The transverse-field Ising model on a polyhedron of 8 triangles and 2 quadrilaterals, at Γ = 4

With Pauli matrices on 8 sites, H = C − Γ Σ Xᵢ and C = Σ J ZᵢZⱼ over 16 bonds:
J = −1 on 1–2, 1–5, 1–6, 2–3, 2–5, 2–8, 3–4, 3–5, 3–8, 4–5, 4–7, 5–6, 5–7, 6–7, 6–8, 7–8
Bound the lowest energy E₀.

Bounds are rounded outwards (lower ones down, upper ones up), and the values g(b) are rounded down before they are summed. Errors come from the printed bounds.

C is least, −16, in 2 configurations, such as all up. So −16 − 8×4 = −48 ≤ E₀ ≤ −32, the energy with every X = 1. Give each site half of its bonds' energy, of size at most ½Σ|J|. Xᵢ anticommutes with that, so E₀ ≥ −2×√(4² + 1.5²) − 5×√(4² + 2²) − √(4² + 3²) ≥ −35.905.

No off-diagonal element is positive, so E₀ ≥ min Hψ/ψ over configurations, for any ψ > 0 (Barta). Take ψ = r^(C/2) with r = 0.874. If flipping site i raises C by 2bᵢ, then Hψ/ψ = Σ g(bᵢ) with g(b) = −b/2 − 4×0.874ᵇ, which is at least −4.783 at b = 6, −4.335 at 4, −4.171 at 3, −4.056 at 2, −3.996 at 1, −4 at 0, −4.077 at −1, −4.237 at −2, −4.492 at −3, −4.856 at −4, −5.975 at −6. The worst configuration at each value of C:
C | configurations | down spins of the worst | Hψ/ψ
−16 | 2 | {} | g(6) + 5g(4) + 2g(3) ≥ −34.8
−10 | 4 | {1} | 4g(4) + g(3) + 2g(2) + g(−3) ≥ −34.115
−8 | 10 | {1…7} | g(6) + 2g(3) + 4g(2) + g(−4) ≥ −34.205
−6 | 8 | {1,2} | g(4) + g(3) + 4g(2) + g(−1) + g(−2) ≥ −33.044
−4 | 20 | {5} | g(4) + 4g(2) + 2g(1) + g(−6) ≥ −34.526
−2 | 56 | {1,2,3,5,6,7} | g(4) + g(3) + 2g(2) + 2g(0) + g(−3) + g(−4) ≥ −33.966
0 | 50 | {2,6} | g(3) + 3g(2) + g(0) + g(−1) + 2g(−4) ≥ −34.128
2 | 40 | {2…6} | 2g(2) + g(1) + g(0) + 3g(−2) + g(−3) ≥ −33.311
4 | 44 | {1,2,3,4,6,7} | 2g(1) + 4g(0) + g(−4) + g(−6) ≥ −34.823
6 | 20 | {2,4,6} | 4g(0) + g(−1) + g(−3) + 2g(−4) ≥ −34.281
8 | 2 | {2,3,6,7} | 2g(−1) + 5g(−2) + g(−4) ≥ −34.195
So Barta's bound is E₀ ≥ −34.823.

The eigenvector certifies −33.34660 ≤ E₀ ≤ −33.34659. It has mean X ≈ 0.94, and weight ≈ 0.079 on the 2 minima of C. Optimized Barta and Rayleigh bounds, with sizes counted after symmetry, and errors from that upper end relative to the 1.34659 that it gains below −32:
  log ψ ∝ C (1 parameter): −34.808 (109%) and −33.308 (2.9%)
  a weight per bond (5 parameters): −34.592 (92%) and −33.309 (2.8%)
  + ZᵢZⱼ at distance 2 (11 parameters): −33.544 (15%) and −33.3455 (0.081%)
  + any function of each bᵢ (20 parameters): −33.387 (3.0%) and −33.34653 (<0.01%)
Minimizing ⟨H⟩ subject only to ⟨O†O⟩ ≥ 0 needs no enumeration. It gives −33.428 (6.0%; 37 moments) with O spanned by 1 and single Paulis, −33.428 (6.0%; 81 moments) with bond ZZ too and −33.34731 (0.053%; 474 moments, 0.3 s) with all bond strings.

The two simple lower bounds at other fields, each retuned:
Γ | anticommutation ≥ | r | Barta ≥ | E₀ ≤
0.25 | −16.13 | 0.53 | −16.18 | −16.06
1 | −17.95 | 0.678 | −17.78 | −17.04
3 | −28.98 | 0.8366 | −27.90 | −26.12
10 | −81.66 | 0.9491 | −80.99 | −80.43